A moment bootstrap for the spinless t–V model on the Lieb ladder at n = 3/10

Spinless fermions move on an infinite one-dimensional lattice with sites A, B, C, D and E in each cell. Each cell's bonds, with the far end's cell offset in brackets, are of two types:
  α: A–C, B–D, C–A(1), D–B(1)
  β: A–E, B–E
Coordination numbers are 3 for A and B, and 2 for C, D and E.

  H = Σ_bonds [−t T_ij + V n_i n_j],

with T_ij = c†_i c_j + h.c. and n_i = c†_i c_i. Here t = 1 and V = 6. There are n = 3/10 fermions per site, or 3/2 per cell, and e is the ground-state energy per site. Which families of operators raise the lower bound on e most?

Bounds on e are rounded outwards (lower ones down, upper ones up). Gaps and percentages come from the rounded bounds.

For any operators O_a, the matrix ⟨O_a† O_b⟩ is positive semidefinite. The expectation values (moments) of a ground state averaged over the symmetries of H obey this. So the least energy of all symmetric moments that do, and that have the given density, is a lower bound, which a sum of squares certifies. Sites are named by position, so B1 is site B of cell 1. The equations of motion
  [c(A1), H] = −[c(C0) + c(C1) + c(E1)] + 6 [n(C0) + n(C1) + n(E1)] c(A1),
  [c(C0), H] = −[c(A0) + c(A1)] + 6 [n(A0) + n(A1)] c(C0),
  [c(E0), H] = −[c(A0) + c(B0)] + 6 [n(A0) + n(B0)] c(E0)
suggest which O to try.

Positive density matrices on single bonds, kept throughout, give e ≥ −0.7349. At that optimum the amplitudes g = ⟨c†_i c_j⟩ around site A have Σg² = 3 × 0.306² ≈ 0.281, above Pauli's limit ⟨n⟩(1 − ⟨n⟩) = 0.375 × 0.625 ≈ 0.234. Operators are taken from windows: those of radius 0 to 6, counted in bonds, around the site C0 hold 1, 3, 7, 11, 18, 22 and 28 sites. Taking as O every c_i and c†_i in the largest window gives −0.5756. With windows of radius 0, 1, 2, 3, 5 and 6 this bound is −0.7349, −0.7349, −0.6211, −0.5887, −0.5764 and −0.5756.

Upper bounds come from trial states. Uncorrelated sites, filled at random, have energy 0.648. A Hartree–Fock state in a quadrupled cell (densities that differ by up to 0.45 on equivalent sites) gives e ≤ −0.3953. Matrix-product states of bond dimension 16, 40 and 100 give e ≤ −0.4524, −0.4539 and −0.4540. A gap is the distance from a lower bound to −0.4540, relative to the energy 0.648 + 0.4540 = 1.1020 gained over the uncorrelated sites.

Each round now tries every remaining family and keeps the best. One-site operators fill the window of radius 5, and the others that of radius 4, which has 18 bonds. Here a pair i, j is a bond; a triple i, j, k is any three connected sites; l is two bonds from i; ñ_i = n_i − ½. Adjoints are included. The 5-site ρ is the density matrix of the sites A0 B0 C0 D0 E0. A ground state also has ⟨[H, O]⟩ = 0, which is tried for number-conserving O of low degree whose equation needs no new moments. Trials above a size limit were skipped. Each entry is the rise of the rounded lower bound, in percent of the distance 0.1216 from −0.5756 to the upper bound, and 0 stands for anything under 0.05.
family | new moments at first | round 1 | round 2 | round 3 | round 4
{n_i, c†_i c_j} | 158 | 0 | 0 | 0 | 0
c_i c_j | 36 | 0 | 0 | 0.1 | 0.1
ñ_i c_j | 243 | 45.3 | kept | kept | kept
ñ_i ñ_j | 36 | 0 | 0 | 0 | 0
c†_i c_j c_k | 731 | 0 | 28.7 | kept | kept
ñ_i ñ_j c_k | 781 | 2.9 | 28.4 | not tried | not tried
c_i c_l | 73 | 0 | 0 | 0 | 0
ñ_i c_l | 416 | 0 | 24.1 | not tried | not tried
5-site ρ | 70 | 5.8 | 4.6 | 0.2 | 0.2
⟨[H, O]⟩ = 0 | 0 | no equations | 0.7 | 0.7 | kept
Once ñ_i c_j is in, the gain from c†_i c_j c_k grows from 0% to 28.7%. Once ñ_i c_j is in, the gain from ñ_i ñ_j c_k grows from 2.9% to 28.4%. Most of what 5-site ρ offered in round 2 is also supplied by c†_i c_j c_k.

In the ladder each row adds to those above it. The last columns are some uncertified means at one optimum. Sums and limits use their unrounded values.
added | moments | largest matrix | seconds for this solve alone | lower bound | gap | T_ij on α | n_i n_j on α | T_ij on β | n_i n_j on β | Σg² | Pauli's limit
bonds only | 7 | 2 | <0.1 | −0.7349 | 25% | 0.612 | 0.000 | 0.612 | 0.000 | 0.281 | 0.234
c_i | 55 | 28 | <0.1 | −0.5756 | 11% | 0.461 | 0.000 | 0.517 | 0.000 | 0.173 | 0.234
ñ_i c_j | 298 | 64 | 0.2 | −0.5205 | 6.0% | 0.445 | 0.002 | 0.449 | 0.002 | 0.149 | 0.229
c†_i c_j c_k | 1401 | 136 | 4 | −0.4856 | 2.9% | 0.426 | 0.004 | 0.434 | 0.004 | 0.138 | 0.228
⟨[H, O]⟩ = 0 | 1401 | 136 | 5 | −0.4848 | 2.8% | 0.431 | 0.005 | 0.438 | 0.005 | 0.141 | 0.231
5-site ρ | 1427 | 136 | 2 | −0.4846 | 2.8% | 0.431 | 0.005 | 0.437 | 0.005 | 0.141 | 0.231

From the bound −0.4846 after round 4, leaving out ñ_i c_j costs 0.0445; c_i costs 0.0395; c†_i c_j c_k costs 0.0285; ⟨[H, O]⟩ = 0 costs 0.0008; 5-site ρ costs 0.0002.

The gap 0.0306 of the best bound splits among the terms of H by the difference of their uncertified means:
term | coefficient per site | mean in the bound | in the best trial state | part of the gap
T_ij on α bonds | −0.8 | 0.43117 | 0.39432 | 0.0295
n_i n_j on α bonds | 4.8 | 0.00484 | 0.00607 | 0.0059
T_ij on β bonds | −0.4 | 0.43725 | 0.46157 | −0.0097
n_i n_j on β bonds | 2.4 | 0.00504 | 0.00703 | 0.0048
These approximate parts add up to 0.0305.

Result: −0.4846 ≤ e ≤ −0.4540, a gap of 2.8%. The best mean-field energy found, −0.3953, is too high by 0.0587 to 0.0893.